Certifying the spin gap of a six-site cluster with eight bonds in the Hubbard model

The six sites have one orbital each, and the eight bonds are 1–2–3–4–5, 1–4, 1–5, 1–6 and 3–6. The Hamiltonian is H = −t Σ hᵢⱼ + U Σ nᵢ↑nᵢ↓, where hᵢⱼ = Σσ (c†ᵢσ cⱼσ + h.c.) hops along a bond. Here t = −1 and U = 2, so energies are in units of |t|.

For four electrons in this finite lattice model, E(S) is the lowest energy with total spin S. Which spin lies lowest, and by how much?

Bounds are rounded outwards (lower ones down, upper ones up). Gaps and percentages come from the rounded numbers.

The one-electron levels are −2.454, −1.195, 0 (twice), 0.853 and 2.796, so four free electrons close a shell below a gap of 1.195.

S | multiplets | free electrons | E(S) ≤ (numerical eigenvector)
0 | 105 | −7.30 | −6.071
1 | 105 | −6.10 | −5.364
2 | 15 | −3.65 | −3.649

The trial states suggest Δ = E(1) − E(0) ≈ 0.707, but a positive lower bound on Δ needs a lower bound on E(1) above −6.071. We minimize ⟨H⟩ over moments for which ⟨A†B⟩ is a positive semidefinite matrix, and verify the dual solution in interval arithmetic. The sector enters as ⟨A†Z⟩ = 0 for Z = Σnᵢ − 4 and the total Sᶻ − S and S⁺, which annihilate a multiplet's top state. Operators that lead to an impossible sector are set to annihilate the state. Moments are averaged over the symmetry (2↔6). Rung 0 draws A and B from 1, cᵢσ, nᵢ, nᵢ↑nᵢ↓, cᵢ↑cᵢ↓ and the spins Sᵢ, and each later rung adds a family, all together with adjoints, spin-rotated images and i ↔ j.

rung | added | moments | seconds | E(0) ≥ | E(1) ≥ | Δ ≥ | Δ ≤
0 | – | 86 and 155 | 0.06 | −7.294 | −6.104 | −0.033 | 1.930
1 | nᵢ↓cᵢ↑ on the 6 sites | 118 and 219 | 0.07 | −6.281 | −5.559 | 0.512 | 0.917
2 | Sᶻᵢcⱼ↑ + S⁻ᵢcⱼ↓ on the 8 bonds | 253 and 518 | 0.3 | −6.131 | −5.468 | 0.603 | 0.767
3 | Sᶻᵢcₖ↑ + S⁻ᵢcₖ↓ on the 7 pairs i, k two bonds apart | 400 and 889 | 0.8 | −6.095 | −5.406 | 0.665 | 0.731
4 | nᵢcⱼ↑ on the 8 bonds | 608 and 1346 | 3.2 | −6.085 | −5.381 | 0.690 | 0.721
5 | c†ᵢσ cⱼσ′ and cᵢσ cⱼσ′ on the 8 bonds | 672 and 1532 | 4.1 | −6.084 | −5.374 | 0.697 | 0.720
6 | c†ⱼ↓cᵢ↑cᵢ↓ on the 8 bonds | 918 and 2053 | 8.9 | −6.075 | −5.368 | 0.703 | 0.711

Rung 1 is the first to prove Δ > 0, and the last bracket is 1.1% as wide as the expected gap. For the other spins, a certified diagonalization gives E(2) ≥ −3.650. So the ground state is a singlet, and these bounds put every other spin at least 0.703 higher. Here the sectors are small enough for verified Cholesky factorizations of H − E. With the numerical eigenvectors they give −6.0714 ≤ E(0) ≤ −6.0713 and −5.3649 ≤ E(1) ≤ −5.3648, so 0.7064 ≤ Δ ≤ 0.7066. The differences of each rung's two lower bounds, 0.722, 0.663, 0.689, 0.704, 0.710 and 0.707 from rung 1 on, are only estimates. At rung 6, a rotation-invariant mixture with only ⟨S²⟩ ≥ 2 has 918 moments and gives E(1) ≥ −5.556, a loss of 0.188. Keeping Sᶻ = 1 but dropping the condition on S⁺ gives −5.368, with no loss at these digits.

Some uncertified moments at rung 6, beside the symmetry-averaged trial states', are:

moment | S = 0, optimum | S = 0, trial | S = 1, optimum | S = 1, trial
⟨Sᶻ₁⟩ | 0.000 | 0.000 | 0.059 | 0.055
⟨Sᶻ₂⟩ | 0.000 | 0.000 | 0.266 | 0.271
⟨Sᶻ₃⟩ | 0.000 | 0.000 | 0.001 | −0.003
⟨Sᶻ₄⟩ | 0.000 | 0.000 | 0.107 | 0.103
⟨Sᶻ₅⟩ | 0.000 | 0.000 | 0.302 | 0.303
⟨h₁₂⟩ | −1.027 | −1.028 | −0.822 | −0.827
⟨h₁₄⟩ | 0.079 | 0.081 | −0.526 | −0.521
⟨h₁₅⟩ | −1.062 | −1.064 | −0.594 | −0.591
⟨h₂₃⟩ | −0.720 | −0.719 | −0.747 | −0.741
⟨h₃₄⟩ | −1.242 | −1.244 | −0.982 | −0.997
⟨h₄₅⟩ | −1.299 | −1.302 | −0.676 | −0.677
electrons per orbital at −2.454 | 1.957 | 1.958 | 1.942 | 1.945
electrons per orbital at −1.195 | 1.922 | 1.925 | 0.996 | 0.994
electrons per orbital at 0.000 | 0.031 | 0.029 | 0.516 | 0.515
electrons per orbital at 0.853 | 0.043 | 0.042 | 0.022 | 0.021

For other values of U the first rungs give these lower bounds on Δ.

U | E(0) ≤ | E(1) ≤ | difference | rung 1 | rung 2 | rung 3 | rung 4 | rung 5 | rung 6
−8 | −18.102 | −12.471 | 5.631 | 4.911 | 5.099 | 5.243 | 5.406 | 5.455 | 5.566
−2 | −9.150 | −7.341 | 1.809 | 1.602 | 1.660 | 1.715 | 1.771 | 1.789 | 1.805
1 | −6.612 | −5.685 | 0.927 | 0.860 | 0.891 | 0.913 | 0.923 | 0.925 | 0.926
4 | −5.331 | −4.939 | 0.392 | −0.027 | 0.180 | 0.297 | 0.343 | 0.357 | 0.374
8 | −4.610 | −4.534 | 0.076 | −0.576 | −0.223 | −0.075 | −0.013 | 0.005 | 0.028
16 | −4.326 | −4.255 | 0.071 | −0.716 | −0.275 | −0.117 | −0.052 | −0.030 | −0.005